Effective mass along ∇z from the ground state's density, in an orthorhombic lattice with space group Pccn

In the infinite continuum, H = −∇² + (∇²√ρ)/√ρ has ground state √ρ, where

ρ = 1 − 0.7 C₁ + 0.6 C₂ − 0.6 C₃
C₁ = sin x sin y
C₂ = cos x cos y cos z
C₃ = cos x sin 2y sin z

The coordinates are the phases of the reciprocal basis vectors, in which ∇² = ∂x² + 1.5∂y² + 2∂z². For small k along ∇z the lowest band is φ|k|². Bound φ = m/m*, which is also a mean-field condensate's superfluid fraction at this density.

Bounds are rounded outwards (lower ones down, upper ones up). Percentages come from the printed numbers.

For periodic u, the state √ρ exp(iκ(z + u)) has energy κ²J, where J = ⟨ρ|∇(z + u)|²⟩ is a mean over the cell. The best u is exact to order κ², so φ = min J/2. Subdividing the cell proves 0.11 ≤ ρ ≤ 1.89, so φ ≥ 0.11. By Cauchy–Schwarz, any conserved current also gives a lower bound. A uniform one gives φ ≥ 1/⟨1/ρ⟩ ≥ 0.72, and straight streamlines (Leggett) the mean of each line's harmonic mean, φ ≥ 0.89. At fixed z, ρ averages to 1, so no u(z) improves on φ ≤ 1.

Any u has a residual r = ∇·ρ∇(z + u), and correcting it would lower J by exactly ⟨r (−∇·ρ∇)⁻¹ r⟩. Replacing ρ there by its extremes puts the minimum between J − R/0.11 and J − R/1.89, where R = ⟨r (−∇²)⁻¹ r⟩. These 19 waves are needed, with −∇²f = tf:

wave | t | mean square
f₁ = cos x cos y sin z | 4.5 | 1/8
f₂ = cos x sin 2y cos z | 9 | 1/8
f₃ = sin y | 1.5 | 1/2
f₄ = cos 2x sin y | 5.5 | 1/4
f₅ = sin 2x cos y cos z | 7.5 | 1/8
f₆ = sin 2z | 8 | 1/2
f₇ = sin y cos 2z | 9.5 | 1/4
f₈ = sin 2x sin 2y sin z | 12 | 1/8
f₉ = cos 2x sin 2z | 12 | 1/4
f₁₀ = cos 2x sin y cos 2z | 13.5 | 1/8
f₁₁ = sin 3y | 13.5 | 1/2
f₁₂ = cos 2y sin 2z | 14 | 1/4
f₁₃ = cos 2x sin 3y | 17.5 | 1/4
f₁₄ = cos 2x cos 2y sin 2z | 18 | 1/8
f₁₅ = sin 2x cos 3y cos z | 19.5 | 1/8
f₁₆ = sin 3y cos 2z | 21.5 | 1/4
f₁₇ = cos 2x sin 3y cos 2z | 25.5 | 1/8
f₁₈ = cos 4y sin 2z | 32 | 1/4
f₁₉ = cos 2x cos 4y sin 2z | 36 | 1/8

∇z·∇C₁ = 0, ∇z·∇C₂ = −2 f₁ and ∇z·∇C₃ = 2 f₂. So u = 0 has r = −1.2 f₁ − 1.2 f₂ and R = 1.2²×(1/8)/4.5 + 1.2²×(1/8)/9 ≈ 0.06000, giving 0.727 ≤ φ ≤ 0.985, which gains nothing from below. Next vary u in f₁ and f₂.

−∇·(C₁∇f₁) = (7/4) f₈
−∇·(C₂∇f₁) = (1/2) f₆ + (3/4) f₉ + (7/8) f₁₂ + (9/8) f₁₄
−∇·(C₃∇f₁) = −(3/16) f₃ + (1/16) f₄ − (5/16) f₇ − (9/16) f₁₀ + (9/16) f₁₁ + (13/16) f₁₃ − (17/16) f₁₆ − (21/16) f₁₇
−∇·(C₁∇f₂) = (7/4) f₅ − (13/4) f₁₅
−∇·(C₂∇f₂) = (3/8) f₃ + (5/8) f₄ + (7/8) f₇ + (9/8) f₁₀ + (9/8) f₁₁ + (11/8) f₁₃ + (13/8) f₁₆ + (15/8) f₁₇
−∇·(C₃∇f₂) = (1/2) f₆ + (3/4) f₉ − 2 f₁₈ − (9/4) f₁₉

With coefficients c₁ and c₂, J = 2 + 0.3 c₁ + 0.3 c₂ + 0.5625 c₁² + 1.125 c₂². Near its minimum, u = −0.27 f₁ − 0.13 f₂ has J ≈ 1.9400 and
r = 0.015 f₁ − 0.03 f₂ + 0.059625 f₃ + 0.038625 f₄ − 0.15925 f₅ + 0.042 f₆ + 0.118875 f₇ − 0.33075 f₈ + 0.063 f₉ + 0.178875 f₁₀ − 0.003375 f₁₁ + 0.14175 f₁₂ − 0.024375 f₁₃ + 0.18225 f₁₄ + 0.29575 f₁₅ + 0.298875 f₁₆ + 0.358875 f₁₇ + 0.156 f₁₈ + 0.1755 f₁₉.
Then R ≈ 0.00682 (its largest parts being 17% from f₃, 17% from f₈ and 15% from f₁₆), so 0.939 ≤ φ ≤ 0.969. The best u has the symmetry of ∇z·∇ρ, and all such waves up to a cutoff give:

symmetrized waves in u | J/2 ≤ | φ ≥ | φ ≤ | width/(1 − φ) | time
10 with t ≤ 9 | 0.970 | 0.944 | 0.968 | 69% | 1 ms
23 with t ≤ 17 | 0.968 | 0.951 | 0.967 | 46% | 6 ms
51 with t ≤ 31 | 0.9661 | 0.9620 | 0.9659 | 11% | 2 ms
114 with t ≤ 51 | 0.96557 | 0.96459 | 0.96551 | 2.7% | 8 ms
251 with t ≤ 87.5 | 0.96543 | 0.96526 | 0.96542 | 0.46% | 16 ms
448 with t ≤ 129.5 | 0.965398 | 0.965362 | 0.965396 | 0.098% | 34 ms

So 1.035844 ≤ m*/m ≤ 1.035881. Second order in ρ − 1 gives 1 − 0.06000/2, which is provably too high, by about 13% of 1 − φ. Along ∇x, φ lies in [0.9263, 0.9264], so that direction is heavier. Along ∇y, φ lies in [0.8619, 0.8622], so that direction is heavier.

Changing the modulation gives:

ρ | second order | certified φ
1 − 0.35 C₁ + 0.3 C₂ − 0.3 C₃ | 0.9925 | [0.9922, 0.9923]
1 + 0.6 C₂ − 0.6 C₃ | 0.9700 | [0.9671, 0.9672]
1 − 0.7 C₁ − 0.6 C₃ | 0.9900 | [0.9890, 0.9891]
1 − 0.7 C₁ + 0.6 C₂ | 0.9800 | [0.9785, 0.9786]